A particle in a polyomino of 16 squares with two partitions

· · A B C ·
D E F G H I
J K L M N O
P · · · · ·

A to P are unit squares. Walls of zero thickness stand between B and C and between M and N. Bound the lowest eigenvalue λ of the continuum −∇² in the lettered region, with ψ = 0 on its walls. Then bound the probabilities of some well-occupied squares.

Bounds, including those on probabilities, are rounded outwards (lower ones down, upper ones up). Gaps and the probabilities' ranges come from the printed bounds.

Enlarging the region lowers λ, so the enclosing 6×4 box gives λ ≥ π²(1/36 + 1/16) ≥ 0.8910. Rounding it into a disc of the same area 16 also lowers it (Faber–Krahn), so λ ≥ 2.4048²π/16 ≥ 1.135. Along a wall-to-wall chord of length ℓ, the kinetic energy is at least π²/ℓ² per unit probability. Summed over the axis-parallel chords through a point, 1/ℓ² is 1/36 + 1/9 = 5/36 in D, F, G and H; 1/16 + 1/9 = 25/144 in J, L and M; 1/36 + 1/4 = 5/18 in E and I; 1/16 + 1/4 = 5/16 in K; 1/9 + 1/4 = 13/36 in A, B and N; 1/4 + 1/4 = 1/2 in O; and no less in C and P. So λ ≥ 5π²/36 ≥ 1.370.

The inscribed 4×2 rectangle DEFGJKLM gives λ ≤ 5π²/16 ≤ 3.085. A better trial state mixes the normalized ground states of three rectangles, each extended by zero: u₁ on DEFGJKLM (4×2, level 3.085), u₂ on ABFGLM (2×3, level 3.565) and u₃ on DEFGHI (6×1, level 10.15). Where they overlap, (∫uᵢuⱼ, ∫∇uᵢ·∇uⱼ) is (0.486, 0.834) for u₁u₂; (0.486, 1.34) for u₁u₃; (0.512, 0.704) for u₂u₃. These are rounded to the safe side, and ψ = 10u₁ + 7u₂ + u₃ has ∫ψ² ≥ 234.928 and ∫|∇ψ|² ≤ 646.751, so λ ≤ 2.753.

Hersch's method gives each shared edge its own number p, and adds p∫ψ² over that edge to the energy on one side and −p∫ψ² on the other, which changes nothing in total. Each square then separates into intervals with these Robin coefficients at their ends (∞ at walls), and λ is at least the lowest square's level. The table gives each interval's two coefficients and its ground state, with rounded constants and coordinates measured within the square, and adds up the exact levels, each rounded down.

square | x ends: ground state | y ends: ground state | level ≥
A | (∞, 0): sin(πx/2) | (−1.1, ∞): sinh(0.553(1−y)) | 2.467 − 0.307 = 2.160
B | (0, ∞): cos(πx/2) | (−1.1, ∞): sinh(0.553(1−y)) | 2.467 − 0.307 = 2.160
C | (∞, ∞): sin(πx) | (−2.8, ∞): sinh(2.78(1−y)) | 9.869 − 7.720 = 2.149
D | (∞, −1): x | (−0.1, ∞): sin(1.50(1−y)) | 2.263
E | (1, −0.8): sinh(0.751x + 0.97) | (0.2, ∞): sin(1.69(1−y)) | −0.564 + 2.851 = 2.287
F | (0.8, 0.2): cos(0.926x − 0.71) | (0.4, 1.1): cos(1.12y − 0.34) | 0.856 + 1.253 = 2.109
G | (−0.2, 0.9): cos(0.648x + 0.30) | (0.9, 1.1): cos(1.30y − 0.60) | 0.419 + 1.701 = 2.120
H | (−0.9, 1.1): sinh(0.862(1−x) + 1.1) | (1.5, 2.8): sin(1.73(1−y) + 0.55) | −0.743 + 2.996 = 2.253
I | (−1.1, ∞): sinh(0.553(1−x)) | (0.1, ∞): sin(1.63(1−y)) | −0.307 + 2.663 = 2.356
J | (∞, −0.7): sin(0.921x) | (2.8, 0.1): sin(1.24y + 0.42) | 0.847 + 1.527 = 2.374
K | (0.7, −0.3): sin(0.409x + 0.53) | (∞, −0.2): sin(1.43y) | 0.167 + 2.050 = 2.217
L | (0.3, 0.3): cos(0.756x − 0.38) | (∞, −0.4): sin(1.26y) | 0.571 + 1.598 = 2.169
M | (−0.3, ∞): sin(1.35(1−x)) | (∞, −0.9): sin(0.542y) | 1.829 + 0.294 = 2.123
N | (∞, 1): sin(2.03x) | (∞, −1.5): sinh(1.29y) | 4.115 − 1.659 = 2.456
O | (−1, ∞): (1−x) | (∞, −0.1): sin(1.50y) | 2.263
P | (∞, ∞): sin(πx) | (∞, −2.8): sinh(2.78y) | 9.869 − 7.720 = 2.149

Hence λ ≥ 2.109, set by F. Subdividing tightens this. Each row below uses the optimal p on its grid for the lower bound, and Rayleigh–Ritz with piecewise biquadratic functions for the upper one. Graded parts grow as 1:3:5:… from both ends.

parts per side | numbers p | functions | lower | upper | gap/upper | time
1 | 20 | 41 | 2.166 | 2.448 | 12% | 8 ms
2 equal | 104 | 209 | 2.260 | 2.418 | 6.5% | 20 ms
4 equal | 464 | 929 | 2.323 | 2.404 | 3.4% | 0.1 s
8 equal | 1952 | 3905 | 2.357 | 2.397 | 1.7% | 0.2 s
8 graded | 1952 | 3905 | 2.373 | 2.392 | 0.79% | 0.2 s
16 graded | 8000 | 16001 | 2.3848 | 2.3903 | 0.23% | 1.0 s

The certificate's 2.109 closes 72% of the gap between the chords' 1.370 and the upper bound 2.3903.

Add a potential ±v where the ground state has probability P. As a trial state it gives λ(±v) ≤ λ ± vP, so with λ ≤ 2.3903, Hersch's lower bounds on λ(+v) and λ(−v) confine P.

place | v | λ(+v) ≥ | λ(−v) ≥ | proved range of P | best trial state
F | 0.5 | 2.5256 | 2.2259 | 27.0% to 32.9% | 30.0%
G | 0.5 | 2.4674 | 2.2815 | 15.4% to 21.8% | 18.4%
L | 1 | 2.5141 | 2.2195 | 12.3% to 17.1% | 14.7%
E | 1 | 2.4623 | 2.2694 | 7.2% to 12.1% | 9.5%